Anticommuting sets for an Ising model with Dzyaloshinskii–Moriya terms on an open chain of four sites

Each site has a spin ½ with Pauli matrices X, Y, Z, and a string is a product of these. Enclose the lowest eigenvalue E₀ of
  (a) H = Z₁Z₂ − 2Z₂Z₃ + Z₃Z₄ + X₁Z₂ − Z₁X₂ + X₂Z₃ − Z₂X₃ + X₃Z₄ − Z₃X₄
  (b) H = 2Z₁Z₂ + Z₂Z₃ + 4Z₃Z₄ + X₁Z₂ − Z₁X₂ + 2X₂Z₃ − 2Z₂X₃ + 2X₃Z₄ − 2Z₃X₄
  (c) H = −Z₁Z₂ − 2Z₂Z₃ − 2Z₃Z₄ + X₁Z₂ − Z₁X₂ + X₂Z₃ − Z₂X₃ + X₃Z₄ − Z₃X₄

Bounds are rounded outwards (lower ones down, upper ones up). Percentages come from the rounded numbers as printed.

(a) Giving each term its own lowest eigenvalue, E₀ ≥ −10. These terms anticommute:
  Z₁Z₂ with X₁Z₂, Z₁X₂, X₂Z₃
  Z₂Z₃ with Z₁X₂, X₂Z₃, Z₂X₃, X₃Z₄
  Z₃Z₄ with Z₂X₃, X₃Z₄, Z₃X₄
  X₁Z₂ with X₂Z₃
  Z₁X₂ with Z₂X₃
  X₂Z₃ with X₃Z₄
  Z₂X₃ with Z₃X₄
A sum Σ aP of mutually anticommuting strings squares to Σ a², so it is at least −√(Σ a²). Splitting the terms into such groups,
  X₁Z₂ + Z₁Z₂ ≥ −√(1 + 1) = −√2
  −Z₂X₃ − Z₃X₄ + Z₃Z₄ ≥ −√(1 + 1 + 1) = −√3
  X₂Z₃ − 2Z₂Z₃ + X₃Z₄ ≥ −√(1 + 4 + 1) = −√6
  −Z₁X₂ ≥ −1
and E₀ ≥ −1 − √2 − √3 − √6 ≥ −6.5958.

Putting a = ⟨P⟩ gives Σ⟨P⟩² ≤ 1 on any such set. These inequalities can be added with weights, even where the sets overlap. The weighted sets
  1 × {Z₁Z₂, X₁Z₂, X₂Z₃}
  1 × {Z₂Z₃, Z₁X₂, Z₂X₃}
  1 × {Z₂Z₃, X₂Z₃, X₃Z₄}
  1 × {Z₃Z₄, Z₂X₃, Z₃X₄}
add up to ⟨Z₁Z₂⟩² + 2⟨Z₂Z₃⟩² + ⟨Z₃Z₄⟩² + ⟨X₁Z₂⟩² + ⟨Z₁X₂⟩² + 2⟨X₂Z₃⟩² + 2⟨Z₂X₃⟩² + ⟨X₃Z₄⟩² + ⟨Z₃X₄⟩² ≤ 4. By Cauchy–Schwarz, with each squared coupling divided by its coefficient in that sum,
  ⟨H⟩² ≤ 4·(1 + 4/2 + 1 + 1 + 1 + 1/2 + 1/2 + 1 + 1) = 36,
so E₀ ≥ −6.

For an upper bound, take these blocks side by side (unnormalized, with Z = 1 on ↑):
  2|↑↑⟩ + 7|↑↓⟩ + 2|↓↓⟩ on sites 1 and 2, with ⟨X₂⟩ = ⟨Z₁X₂⟩ = 28/57, ⟨Z₂⟩ = −49/57, ⟨X₁Z₂⟩ = −28/57, ⟨Z₁Z₂⟩ = −41/57
  |↑↑⟩ − 4|↓↑⟩ + |↓↓⟩ on sites 3 and 4, with ⟨X₃⟩ = ⟨X₃Z₄⟩ = −4/9, ⟨Z₃⟩ = −8/9, ⟨Z₃X₄⟩ = 4/9, ⟨Z₃Z₄⟩ = −7/9
A term's mean is the product of its parts' means in the blocks. This gives ⟨H⟩ = −41/57 − 2·(−49/57)·(−8/9) − 7/9 − 28/57 − 28/57 + (28/57)·(−8/9) − (−49/57)·(−4/9) − 4/9 − 4/9 = −2932/513 ≤ −5.7153.

Hence −6 ≤ E₀ ≤ −5.7153, a gap of 5.0% of the trial energy's depth below the spectrum's mean (at 0). Numerically (uncertified) E₀ ≈ −5.9568, so the upper bound has 85% of the slack. In the numerical ground state the sets have Σ⟨P⟩² ≈ 1.00, 0.99, 0.99, 1.00. Equality in the bound would need, among other things, ⟨Z₁X₂⟩ ≈ 0.67, ⟨X₃Z₄⟩ ≈ −0.67 and ⟨Z₁Z₂⟩ ≈ −0.67, where that state has 0.58, −0.58 and −0.61.

(b) Term by term, E₀ ≥ −17. Grouping the terms,
  X₁Z₂ + 2Z₁Z₂ ≥ −√(1 + 4) = −√5
  −2Z₂X₃ − 2Z₃X₄ + 4Z₃Z₄ ≥ −√(4 + 4 + 16) = −2√6
  2X₂Z₃ + Z₂Z₃ + 2X₃Z₄ ≥ −√(4 + 1 + 4) = −3
  −Z₁X₂ ≥ −1
and E₀ ≥ −4 − √5 − 2√6 ≥ −11.1351.

The weighted sets
  2 × {Z₁Z₂, Z₁X₂}
  4 × {Z₁Z₂, X₁Z₂, X₂Z₃}
  1 × {Z₂Z₃, Z₁X₂, Z₂X₃}
  3 × {Z₂Z₃, X₂Z₃, X₃Z₄}
  8 × {Z₃Z₄, Z₂X₃, Z₃X₄}
  3 × {Z₃Z₄, X₃Z₄}
add up to 6⟨Z₁Z₂⟩² + 4⟨Z₂Z₃⟩² + 11⟨Z₃Z₄⟩² + 4⟨X₁Z₂⟩² + 3⟨Z₁X₂⟩² + 7⟨X₂Z₃⟩² + 9⟨Z₂X₃⟩² + 6⟨X₃Z₄⟩² + 8⟨Z₃X₄⟩² ≤ 21. By Cauchy–Schwarz,
  ⟨H⟩² ≤ 21·(4/6 + 1/4 + 16/11 + 1/4 + 1/3 + 4/7 + 4/9 + 4/6 + 4/8) = 3560/33,
so E₀ ≥ −10.3865.

For an upper bound, take these blocks side by side:
  |↑⟩ − 5|↓⟩ on site 1, with ⟨X₁⟩ = −5/13, ⟨Z₁⟩ = −12/13
  |↑↑↑⟩ + 6|↑↑↓⟩ − 3|↑↓↑⟩ + 3|↑↓↓⟩ − |↓↑↑⟩ − 3|↓↑↓⟩ on sites 2, 3 and 4, with ⟨X₂⟩ = ⟨X₂Z₃⟩ = −38/65, ⟨Z₂⟩ = 9/13, ⟨Z₂X₃⟩ = 6/13, ⟨Z₂Z₃⟩ = 9/65, ⟨X₃Z₄⟩ = −42/65, ⟨Z₃X₄⟩ = 36/65, ⟨Z₃Z₄⟩ = −43/65
This gives ⟨H⟩ = 2·(−12/13)·(9/13) + 9/65 + 4·(−43/65) + (−5/13)·(9/13) − (−12/13)·(−38/65) + 2·(−38/65) − 2·(6/13) + 2·(−42/65) − 2·(36/65) = −7676/845 ≤ −9.0840.

Hence −10.3865 ≤ E₀ ≤ −9.0840, a gap of 14% of the trial energy's depth below the spectrum's mean (at 0). Numerically E₀ ≈ −9.4854, so the lower bound has 69% of the slack. In the ground state the sets have Σ⟨P⟩² ≈ 0.83, 0.98, 0.65, 0.69, 0.98, 0.85. Equality in the bound would need, among other things, ⟨Z₂Z₃⟩ ≈ −0.51, ⟨Z₃Z₄⟩ ≈ −0.74 and ⟨Z₁Z₂⟩ ≈ −0.67, where that state has 0.001, −0.67 and −0.58.

(c) Term by term, E₀ ≥ −11. Grouping the terms,
  X₁Z₂ − Z₁Z₂ ≥ −√(1 + 1) = −√2
  −Z₂X₃ − Z₃X₄ − 2Z₃Z₄ ≥ −√(1 + 1 + 4) = −√6
  X₂Z₃ − 2Z₂Z₃ + X₃Z₄ ≥ −√(1 + 4 + 1) = −√6
  −Z₁X₂ ≥ −1
and E₀ ≥ −1 − √2 − 2√6 ≥ −7.3132.

The weighted sets
  4 × {Z₁Z₂, X₁Z₂, X₂Z₃}
  4 × {Z₂Z₃, Z₁X₂, Z₂X₃}
  3 × {Z₂Z₃, X₂Z₃, X₃Z₄}
  5 × {Z₃Z₄, Z₂X₃, Z₃X₄}
  1 × {Z₃Z₄, X₃Z₄}
add up to 4⟨Z₁Z₂⟩² + 7⟨Z₂Z₃⟩² + 6⟨Z₃Z₄⟩² + 4⟨X₁Z₂⟩² + 4⟨Z₁X₂⟩² + 7⟨X₂Z₃⟩² + 9⟨Z₂X₃⟩² + 4⟨X₃Z₄⟩² + 5⟨Z₃X₄⟩² ≤ 17. By Cauchy–Schwarz,
  ⟨H⟩² ≤ 17·(1/4 + 4/7 + 4/6 + 1/4 + 1/4 + 1/7 + 1/9 + 1/4 + 1/5) = 14416/315,
so E₀ ≥ −6.7650.

For an upper bound, take these blocks side by side:
  |↑↑⟩ + 2|↑↓⟩ + 3|↓↓⟩ on sites 1 and 2, with ⟨X₂⟩ = ⟨Z₁X₂⟩ = 2/7, ⟨Z₂⟩ = ⟨X₁Z₂⟩ = −6/7, ⟨Z₁Z₂⟩ = 3/7
  |↑↑⟩ − 2|↓↑⟩ + 7|↓↓⟩ on sites 3 and 4, with ⟨X₃⟩ = ⟨X₃Z₄⟩ = −2/27, ⟨Z₃⟩ = −26/27, ⟨Z₃X₄⟩ = 14/27, ⟨Z₃Z₄⟩ = 23/27
This gives ⟨H⟩ = −3/7 − 2·(−6/7)·(−26/27) − 2·(23/27) − 6/7 − 2/7 + (2/7)·(−26/27) − (−6/7)·(−2/27) − 2/27 − 14/27 = −41/7 ≤ −5.8571.

Hence −6.7650 ≤ E₀ ≤ −5.8571, a gap of 16% of the trial energy's depth below the spectrum's mean (at 0). Numerically E₀ ≈ −6.1321, so the lower bound has 70% of the slack. In the ground state the sets have Σ⟨P⟩² ≈ 0.99, 0.81, 0.72, 0.99, 0.70. Equality in the bound would need, among other things, ⟨X₃Z₄⟩ ≈ −0.63, ⟨Z₁Z₂⟩ ≈ 0.63 and ⟨Z₃Z₄⟩ ≈ 0.84, where that state has −0.36, 0.44 and 0.75.